A quantum dot of 17 unit cubes in three layers

Layer 1:
· A ·
B C D
E F ·

Layer 2:
· G ·
H I J
K L ·

Layer 3:
· M ·
N O ·
P Q ·

Layers are stacked along z, with x to the right and y up the page. Bound the lowest eigenvalue λ of the continuum −∇² in the union of A to Q, with ψ = 0 on its surface. Then bound the probabilities of some well-occupied cubes.

Bounds, including those on probabilities, are rounded outwards (lower ones down, upper ones up). Gaps and the probabilities' ranges come from the printed bounds.

Enlarging the dot lowers λ, so the enclosing 3×3×3 box gives λ ≥ π²(1/9 + 1/9 + 1/9) ≥ 3.289. The ball of the same volume 17, with a radius just under 1.5951, lies lower too (Faber–Krahn), so λ ≥ π²/1.5951² ≥ 3.879. Along a wall-to-wall chord of length ℓ, the kinetic energy is at least π²/ℓ² per unit probability. Summed over the axis-parallel chords through a point, 1/ℓ² is 1/9 + 1/9 + 1/9 = 1/3 in C and I; 1/9 + 1/9 + 1/4 = 17/36 in B, F, H, L, O and Q; 1/9 + 1/4 + 1/4 = 11/18 in E, K, N and P; 1/9 + 1/9 + 1 = 11/9 in A, G and M; 1/9 + 1/4 + 1 = 49/36 in D and J. So λ ≥ π²/3 ≥ 3.289.

A plane section, which costs at least its own lowest level (certified separately), can replace two of the chords. Each cube then pays for its section and for the chord normal to it.

normal | sections and their lower bounds | a cheapest cube | λ ≥
x | ACFGILMOQ 2.19; BEHKNP 3.56; DJ 12.33 | C: 2.19 + π²/9 | 3.28
y | BCDHIJNO 2.72; EFKLPQ 3.56; AGM 10.96 | C: 2.72 + π²/9 | 3.81
z | ABCDEF, GHIJKL 4.31; MNOPQ 4.69 | A: 4.31 + π²/9 | 5.40

The inscribed 2×2×3 box BCEFHIKLNOPQ gives λ ≤ 11π²/18 ≤ 6.032. A better trial state mixes the normalized ground states of three boxes, each extended by zero: u₁ on BCEFHIKLNOPQ (2×2×3, level 6.032), u₂ on ACFGILMOQ (1×3×3, level 12.07) and u₃ on BCDHIJ (3×1×2, level 13.44). Where they overlap, (∫uᵢuⱼ, ∫∇uᵢ·∇uⱼ) is (0.486, 2.27) for u₁u₂; (0.394, 1.84) for u₁u₃; (0.415, 1.37) for u₂u₃. These are rounded to the safe side, and ψ = 10u₁ + u₂ + u₃ has ∫ψ² ≥ 120.43 and ∫|∇ψ|² ≤ 713.65, so λ ≤ 5.926.

Hersch's method gives each shared face its own number p, and adds p∫ψ² over that face to the energy on one side and −p∫ψ² on the other, which changes nothing in total. Each cube then separates into intervals with these Robin coefficients at their ends (∞ at walls), and λ is at least the lowest cube's level. The table gives each interval's two coefficients and its ground state, with rounded constants and coordinates measured within the cube, and adds up the exact levels, each rounded down.

cube | x ends: ground state | y | z | level ≥
A | (∞, ∞): sin(πx) | (−2.4, ∞): sinh(2.36(1−y)) | (∞, −0.5): sin(1.17z) | 9.86 − 5.56 + 1.35 = 5.65
B | (∞, −0.6): sin(1.05x) | (0.2, ∞): sin(1.69(1−y)) | (∞, −0.5): sin(1.17z) | 1.10 + 2.85 + 1.35 = 5.30
C | (0.6, 2.3): sin(1.42(1−x) + 0.55) | (0.5, 2.4): sin(1.39(1−y) + 0.53) | (∞, −0.5): sin(1.17z) | 2.01 + 1.93 + 1.35 = 5.29
D | (−2.3, ∞): sinh(2.25(1−x)) | (∞, ∞): sin(πy) | (∞, −0.7): sin(0.921z) | −5.06 + 9.86 + 0.84 = 5.64
E | (∞, −0.2): sin(1.43x) | (∞, −0.2): sin(1.43y) | (∞, −0.6): sin(1.05z) | 2.05 + 2.05 + 1.10 = 5.20
F | (0.2, ∞): sin(1.69(1−x)) | (∞, −0.5): sin(1.17y) | (∞, −0.6): sin(1.05z) | 2.85 + 1.35 + 1.10 = 5.30
G | (∞, ∞): sin(πx) | (−2.4, ∞): sinh(2.36(1−y)) | (0.5, 0.8): cos(1.08z − 0.44) | 9.86 − 5.56 + 1.15 = 5.45
H | (∞, −0.5): sin(1.17x) | (0.2, ∞): sin(1.69(1−y)) | (0.5, 0.6): cos(1.00z − 0.46) | 1.35 + 2.85 + 1.00 = 5.20
I | (0.5, 2.9): sin(1.44(1−x) + 0.46) | (0.5, 2.4): sin(1.39(1−y) + 0.53) | (0.5, 0.9): cos(1.11z − 0.42) | 2.08 + 1.93 + 1.22 = 5.23
J | (−2.9, ∞): sinh(2.88(1−x)) | (∞, ∞): sin(πy) | (0.7, ∞): sin(1.92(1−z)) | −8.31 + 9.86 + 3.68 = 5.23
K | (∞, −0.1): sin(1.50x) | (∞, −0.2): sin(1.43y) | (0.6, 0.6): cos(1.04z − 0.52) | 2.26 + 2.05 + 1.08 = 5.39
L | (0.1, ∞): sin(1.63(1−x)) | (∞, −0.5): sin(1.17y) | (0.6, 0.8): cos(1.12z − 0.49) | 2.66 + 1.35 + 1.24 = 5.25
M | (∞, ∞): sin(πx) | (−2.3, ∞): sinh(2.25(1−y)) | (−0.8, ∞): sin(0.759(1−z)) | 9.86 − 5.06 + 0.57 = 5.37
N | (∞, −0.6): sin(1.05x) | (0.3, ∞): sin(1.74(1−y)) | (−0.6, ∞): sin(1.05(1−z)) | 1.10 + 3.03 + 1.10 = 5.23
O | (0.6, ∞): sin(1.88(1−x)) | (0.2, 2.3): sin(1.24(1−y) + 0.49) | (−0.9, ∞): sin(0.542(1−z)) | 3.53 + 1.53 + 0.29 = 5.35
P | (∞, −0.1): sin(1.50x) | (∞, −0.3): sin(1.35y) | (−0.6, ∞): sin(1.05(1−z)) | 2.26 + 1.82 + 1.10 = 5.18
Q | (0.1, ∞): sin(1.63(1−x)) | (∞, −0.2): sin(1.43y) | (−0.8, ∞): sin(0.759(1−z)) | 2.66 + 2.05 + 0.57 = 5.28

Hence λ ≥ 5.18, set by P, which falls short of the planes' 5.40. Subdividing tightens this. Each row below uses the optimal p on its grid for the lower bound, and Rayleigh–Ritz with piecewise triquadratic functions for the upper one. Graded parts grow as 1:3:5 from both ends.

parts per side | numbers p | functions | lower | upper | gap/upper | time
1 | 28 | 61 | 5.28 | 5.64 | 6.4% | 10 ms
2 equal | 316 | 755 | 5.37 | 5.59 | 3.9% | 60 ms
4 equal | 2896 | 7303 | 5.46 | 5.57 | 2.0% | 1.0 s
4 graded | 2896 | 7303 | 5.488 | 5.557 | 1.2% | 1.0 s
6 graded | 10188 | 26171 | 5.517 | 5.553 | 0.65% | 11 s

Add a potential ±v where the ground state has probability P. As a trial state it gives λ(±v) ≤ λ ± vP, so with λ ≤ 5.553, Hersch's lower bounds on λ(+v) and λ(−v) confine P.

place | v | λ(+v) ≥ | λ(−v) ≥ | proved range of P | best trial state
I | 2 | 5.891 | 4.966 | 16.9% to 29.4% | 22.2%
H | 2 | 5.723 | 5.192 | 8.5% to 18.1% | 13.3%
L | 2 | 5.716 | 5.199 | 8.1% to 17.7% | 13.1%